Six quantum particles joined as a network of 8 bonds: bounds from springs

Six distinguishable particles of mass 1, except that number 6 has mass 4, move in the three-dimensional continuum at zero total momentum. They are bonded along 12, 16, 23, 25, 34, 36, 45, 56, and H = Σpᵢ²/2mᵢ + Σ_bonds v(r), with ħ = 1. Bound the ground-state energy E for v = −1/r and v = r.

Bounds are rounded outwards (lower ones down, upper ones up), and the constants in their formulas in the safe direction. Percentages come from the printed numbers.

If the kinetic energy is at least Σap², with each p conjugate to its bond, then E is at least the sum of the lowest levels e(a) of ap² + v. The naive split divides each particle's 1/2m equally among its bonds. Any springs kr²/2 on the bonds give a split that wastes nothing: if their ground state has ⟨r²⟩ = (3/2)D on a bond, then a = kD²/2 and p = Σₗ⟨rₗ·r⟩pₗ/⟨r²⟩ (optimized Hall–Post). In the tables D, a and e are rounded down in turn, and sums count each bond of a row. For k = 1 the normal modes' z = ω² solve (z − 3)²(4z³ − 31z² + 62z − 36) = 0, and are 1.10, 1.63, 3, 3, 5.02, so Σω = ΣD ≈ 8.030.
bonds | naive a | D | a
12 | 1/4 + 1/6 = 5/12 | 1.12809 | 0.63629
16 | 1/4 + 1/24 = 7/24 | 0.90034 | 0.40530
23, 25 | 1/6 + 1/6 = 1/3 | 1.05554 | 0.55708
34, 45 | 1/6 + 1/4 = 5/12 | 1.12809 | 0.63629
36, 56 | 1/6 + 1/24 = 5/24 | 0.81722 | 0.33392

For v = −1/r, scaling gives e(a) = −0.25/a. The best springs obey k ∝ 1/D^(3/2), solved by iteration (0.04 s) and rounded.
bond | naive e | e at k = 1 | tuned k | D | a | e
12 | −0.6000 | −0.3930 | 0.46 | 1.5321 | 0.5398 | −0.4632
16 | −0.8572 | −0.6169 | 0.79 | 1.0728 | 0.4546 | −0.5500
23 (×2) | −0.7500 | −0.4488 | 0.53 | 1.3985 | 0.5182 | −0.4825
34 (×2) | −0.6000 | −0.3930 | 0.41 | 1.6540 | 0.5608 | −0.4458
36 (×2) | −1.2000 | −0.7487 | 1 | 0.9159 | 0.4194 | −0.5961
Summing over bonds gives E ≥ −6.5572 (naive), −4.1909 (k = 1) and −4.0620 (tuned k). Parabolas α + 0.15 kr²/2 that touch v lie above it, so envelope theory gives Σα + (3/2)Σω ≤ −5.4201 + 9.3342 × √0.15, and E ≤ −1.8049. A Gaussian with variances sD has ⟨H⟩ ≤ 2.3336/s − 5.6725/√s, so E ≤ −3.4471 at s = 0.677. Write it as exp(−ρ²/4s). Any function of this hyperradius ρ sees at most −0.62230∇² − 20.849/ρ in 15 dimensions, the operator that reproduces those terms, so E ≤ −3.5638. A sum of 50 Gaussians reaches −3.8024 (11 s).
Thus −4.0620 ≤ E ≤ −3.8024. Relative to the best upper bound, the three splits fall short by 72%, 10% and 6.8%, and the envelope misses by 53%. Tuning the springs closes 33% of the gap left at k = 1.

For v = r, scaling gives e(a) ≥ 2.3381 a^(1/3). The best springs obey k ∝ 1/√D, solved by iteration (0.05 s) and rounded.
bond | naive e | e at k = 1 | tuned k | D | a | e
12 | 1.746 | 2.01101 | 0.83 | 1.21540 | 0.61303 | 1.98620
16 | 1.550 | 1.73030 | 0.95 | 0.93797 | 0.41789 | 1.74803
23 (×2) | 1.621 | 1.92383 | 0.86 | 1.12912 | 0.54821 | 1.91357
34 (×2) | 1.746 | 2.01101 | 0.83 | 1.22425 | 0.62199 | 1.99583
36 (×2) | 1.386 | 1.62209 | 1 | 0.84060 | 0.35330 | 1.65289
Summing over bonds gives E ≥ 12.802 (naive), 14.85517 (k = 1) and 14.85881 (tuned k). Parabolas α + 0.857 kr²/2 that touch v lie above it, so envelope theory gives Σα + (3/2)Σω ≤ 5.247 + 11.334 × √0.857, and E ≤ 15.740. A Gaussian with variances sD has ⟨H⟩ ≤ 2.8333/s + 13.154 √s, so E ≤ 14.902 at s = 0.57. Functions of its hyperradius see at most −0.75555∇² + 3.4534 ρ in 15 dimensions, so E ≤ 14.891. A sum of 50 Gaussians reaches 14.874 (14 s).
Thus 14.85881 ≤ E ≤ 14.874. Relative to the best upper bound, the three splits fall short by 14%, 0.13% and 0.10%, and the envelope misses by 5.8%. Tuning the springs closes 19% of the gap left at k = 1.